Cutting planes from counting electrons and coupling spins: 8 electrons in 6 orbitals of nitrous acid with its N–O3 bond stretched to 2.90 Å

Nitrous acid (HNO₂, SMILES ON=O, with its heavy atoms numbered from the left), with its N–O3 bond stretched from 1.19 to 2.90 Å. It lies in the xy plane. Bond lengths in Å: O1–N 1.33. We keep 8 electrons in 6 atom-centred combinations of RHF/cc-pVDZ orbitals, and freeze the other 16. They are 1 = s(N), 2 = pz(O1), 3 = pz(N), 4 = p(N), 5 = pz(O3), 6 = p(O3).

H = Σ h_pq E_pq + ½ Σ (pq|rs)(E_pq E_rs − δ_qr E_ps), where E_pq = a_p†a_q + b_p†b_q, and a and b annihilate up and down electrons. Our bounds are for this finite model, defined by these rounded integrals, with h_pq = h_qp, (pq|rs) = (qp|rs) = (rs|pq) and all others zero. All energies are in millihartree.
h11 = −3821, h22 = −2877, h33 = −3509, h44 = −3452, h55 = −2406, h66 = −2446, h14 = 46, h16 = −9, h23 = −77, h35 = −1, h46 = 1
(11|11) = 740, (11|22) = 313, (11|33) = 678, (11|44) = 656, (11|55) = 188, (11|66) = 197, (22|22) = 792, (22|33) = 358, (22|44) = 348, (22|55) = 142, (22|66) = 146, (33|33) = 740, (33|44) = 642, (33|55) = 178, (33|66) = 185, (44|44) = 691, (44|55) = 184, (44|66) = 193, (55|55) = 802, (55|66) = 721, (66|66) = 801
(12|12) = 1, (13|13) = 126, (14|14) = 123, (23|23) = 4, (24|24) = 1, (34|34) = 36, (46|46) = 1, (56|56) = 40
(11|14) = −3, (11|16) = −1, (11|23) = −17, (11|46) = 3, (22|16) = 1, (22|23) = −12, (33|14) = 1, (33|23) = −11, (33|35) = −1, (33|46) = 4, (44|14) = 3, (44|16) = 1, (44|23) = −9, (44|46) = 4, (55|14) = −23, (55|16) = −9, (55|35) = −2, (55|46) = 8, (66|14) = −26, (66|16) = −10, (66|23) = −1, (66|35) = −2, (66|46) = 9
(12|13) = −8, (13|34) = 2, (13|56) = 1, (14|16) = 1, (14|46) = 2, (15|56) = −1, (16|46) = −1, (34|36) = 1, (45|56) = 1

How far can a lower bound on the energy E of the lowest singlet be raised by linear inequalities that can be derived by hand, with no new matrix conditions? The variational 2-RDM (two-electron reduced density matrix) lower bound, or bootstrap, is a semidefinite program. Its unknowns are the one- and two-body moments (expectation values), and it minimizes ⟨H⟩ under conditions that the true state meets. The moments that it finds, the minimizer, need not be those of any state. They can be taken real, and averaged over spin rotations and the changes of orbitals' signs that leave H unchanged. We start with the sum rules ⟨N⟩ = 8, ⟨E_pq N⟩ = 8⟨E_pq⟩ and ⟨S²⟩ = 0, and with ⟨O†O⟩ ≥ 0 for every O that removes two electrons (the P condition), adds two (Q) or moves one (G). At each step we try several further conditions, and keep the cheapest that gains at least three quarters as much as the best.

For orbital 1, say, n1 = E11, m1 = 2 − n1, q1 = n1 − 1, S1 is its spin, and z1 and s1 project on zero and single occupation. A configuration lists the number of electrons in each orbital. The upper bound comes from a truncated configuration-interaction (CI) trial state, here CI in the configurations 221111, 212111, 221012, 221210, 212012, 121112, 112112 and 212210, at −15285.488. Its main configurations, with their weights rounded down, are 221111 85.7%, 212111 13.5%, 221012 0.35%, 221210 0.13%, 212012 0.12%, 121112 0.07%. We build several such states with the help of full CI, which is affordable here, and pick one with a small error. Full CI also guides the search, by showing how much is left to gain. Numbers are computed in floating point unless they are called proved. Proved bounds are rounded outwards. Unproved energies and gains can be off by 1 in their last digit, as we round them so that they add up. Working uses the printed numbers, an expectation value given without working uses the unrounded moments, and a 0 may be a small number rounded.

Step 1. P, Q and G give −15286.734, which leaves a gap of 1.246. We show a few of the moments, rounded, in units of 10⁻⁴. We mostly pick ones that differ a lot from the trial state's, or that a test below depends on.
moment | meaning | trial state | minimizer
q6 | excess electrons in p(O3) | 43 | 187
q4q5 | excess electrons in p(N) times excess electrons in pz(O3) | 0 | 87
q5q6 | excess electrons in pz(O3) times excess electrons in p(O3) | 0 | −105
S3·S6 | spin correlation of pz(N) and p(O3) | −4229 | −2750
S4·S5 | spin correlation of p(N) and pz(O3) | −4898 | −3182
S4·S6 | spin correlation of p(N) and p(O3) | −5032 | −6567
E32 | an electron from pz(O1) to pz(N) | 3437 | 3535
Against the trial state, the minimizer changes the terms of H that move no electrons by +4.94. Among the others, it saves most on moving an electron from pz(O1) to pz(N) (−2.43), then an electron from p(N) to p(O3) (−1.96).

To find the numbered tests, we scan thousands of simple inequalities at the minimizer, and pick a few that it breaks, favouring short ones with a large estimated gain.

(1) X = q5 + q6, the electrons in pz(O3) and p(O3) less 2, takes integer values, so X² ≥ X.
⟨X⟩ = ⟨q5 + q6⟩ = 105 + 187 = 292
⟨X²⟩ = ⟨2 − s5 − s6 + 2 q5q6⟩ = 20000 − 9884 − 9796 + 2(−105) = 110
⟨½X(X − 1)⟩ = ½(110) − ½(292) = −91, which is impossible. The trial state gives 15.

(2) W = 3 S4·S6 − 5 S5·S6 vanishes unless p(O3) has an unpaired electron. If only orbital 4 has one too, W ≥ −9/4, and if only 5 has, W ≥ −5/4. If both have, W is −½ in the quartet and −3 or 4 in the doublets. So W ≥ −3 s6.
⟨3 s6 + 3 S4·S6 − 5 S5·S6⟩ = 3(9796) + 3(−6567) − 5(2395) = −2288, which is impossible. The trial state gives 2279. Mixing in 2288/4567 ≈ 50% of the trial state would repair it, so alone it can close at most that much of the gap.

(3) An orbital that is empty or doubly occupied acts as a spin ½ (Anderson's pseudospin), which adding a pair flips. W = ¼[(n4 − 1)(n5 − 1) − (E45² + E54²)] is a product of the pseudospins of p(N) and pz(O3). It is ¼ or −¾ if neither is singly occupied, and otherwise 0. So W ≤ ¼(1 − s5).
⟨¼(1 − s5) − W⟩ = ⟨¼ − ¼ s5 − ¼ q4q5 + ½ E54²⟩ = 2500 − ¼(9884) − ¼(87) + ½(−42) = −13.75, which is impossible. The trial state gives 0.

A condition's cost is its number of Lagrange multipliers: one for an equation or inequality, and r(r + 1)/2 for each spin block with r rows, which makes 2034 for P, Q and G. Its gain is the rise in the bound when we add it and solve again.
condition | cost | gain
(1) alone | 1 | 0.332
(2) alone | 1 | 0.035
(3) alone | 1 | 0.007
(1), (2) and (3) | 3 | 0.365
(1) for every choice of orbitals | 15 | 0.370
(3) for every choice of orbitals | 30 | 0.007
(2) for every choice of orbitals | 120 | 0.036
We keep (1) alone, and the gap falls to 0.914.

Step 2.
moment | meaning | trial state | minimizer
m2q3 | holes in pz(O1) times excess electrons in pz(N) | 1370 | 1384
S2·S5 | spin correlation of pz(O1) and pz(O3) | −701 | −890
S3·S6 | spin correlation of pz(N) and p(O3) | −4229 | −3057
S4·S5 | spin correlation of p(N) and pz(O3) | −4898 | −3541
E64 | an electron from p(N) to p(O3) | −1313 | −1666

(4) W = 3 S2·S5 − 5 S2·S4 vanishes unless pz(O1) has an unpaired electron. If only orbital 5 has one too, W ≥ −9/4, and if only 4 has, W ≥ −5/4. If both have, W is −½ in the quartet and −3 or 4 in the doublets. So W ≥ −3 s2.
⟨3 s2 + 3 S2·S5 − 5 S2·S4⟩ = 3(1397) + 3(−890) − 5(334) = −149, which is impossible. The trial state gives 314. So alone it can close at most 149/463 ≈ 32% of the gap.

(5) X = m2 − q3, or 3 less the electrons in pz(O1) and pz(N), takes integer values, so X² ≥ X.
⟨X⟩ = ⟨m2 − q3⟩ = 1397 − 1356 = 41
⟨X²⟩ = ⟨1 + m2 + 2 z2 − s3 − 2 m2q3⟩ = 10000 + 1397 + 2(0) − 8600 − 2(1384) = 29
⟨½X(X − 1)⟩ = ½(29) − ½(41) = −6, which is impossible. The trial state gives 0.

A triangle inequality says that the probabilities of an occupation pattern on three spin orbitals and of its opposite have a nonnegative sum.
condition | cost | gain
(4) alone | 1 | 0.007
(5) alone | 1 | 0.038
(2) alone | 1 | 0.018
(4) and (5) | 2 | 0.051
(5) for every choice of orbitals | 15 | 0.038
(4) for every choice of orbitals | 120 | 0.019
(2) for every choice of orbitals | 120 | 0.019
all triangle inequalities | 440 | 0.000
We keep (4) and (5), and the gap falls to 0.863.

Step 3. The unit is now 10⁻⁵.
moment | meaning | trial state | minimizer
q4q6 | excess electrons in p(N) times excess electrons in p(O3) | −628 | −883
q5q6 | excess electrons in pz(O3) times excess electrons in p(O3) | 0 | −213
S3·S6 | spin correlation of pz(N) and p(O3) | −42292 | −33464
S4·S5 | spin correlation of p(N) and pz(O3) | −48983 | −38887
E64 | an electron from p(N) to p(O3) | −13127 | −16123

(6) X = q4 + q5 + q6, the electrons in p(N), pz(O3) and p(O3) less 3, takes integer values, so X² ≥ X.
⟨X⟩ = ⟨q4 + q5 + q6⟩ = −512 + 177 + 777 = 442
⟨X²⟩ = ⟨3 − s4 − s5 − s6 + 2 q4q5 + 2 q4q6 + 2 q5q6⟩ = 300000 − 98992 − 99744 − 98877 + 2(110) + 2(−883) + 2(−213) = 415
⟨½X(X − 1)⟩ = ½(415) − ½(442) = −13.5, which is impossible. The trial state gives 0.

condition | cost | gain
(6) alone | 1 | 0.006
(2) alone | 1 | 0.009
(6) for every choice of orbitals | 20 | 0.006
(2) for every choice of orbitals | 120 | 0.009
all triangle inequalities | 440 | 0.000
We keep (2) alone, and the gap falls to 0.854.

One more scan finds no promising inequality that differs much from the earlier tests, so we stop.

Erdahl's T1 condition is ⟨O†O + OO†⟩ ≥ 0 for any sum O of products of three annihilators. The three-body terms cancel. T2 is like T1, but for products of a creator followed by two annihilators. T2′ extends T2 by letting each of its two squares add its own single annihilators, on any of the same orbitals, to O.
These three additions cost 4, and close 31% of the gap. Leaving out each addition in turn would lose 0.278, 0.042 and 0.009. For comparison, P, Q and G would leave 0.549 with all of T1 at a cost of 2695, or 0.403 with all of T2′ at a cost of 30201. On top of all of T2′, our inequalities would still gain 0.088, so it doesn't imply them all.

For the conditions that we kept, the Lagrange multipliers write H as a constant plus terms with nonnegative expectation values (a sum-of-squares certificate, too long to print). Rounding them and the trial state, checking in exact arithmetic and rounding the result outwards proves −15286.343 ≤ E ≤ −15285.488.
Evaluating the certificate in the trial state shows where the remaining gap is, rounded so as to add up: 0.016 in P, 0.134 in Q, 0.528 in G, 0.126 in (1) and 0.050 in (2). The other condition has under 0.001. Full CI gives −15285.679, so 0.191 of the gap is the trial state's own error.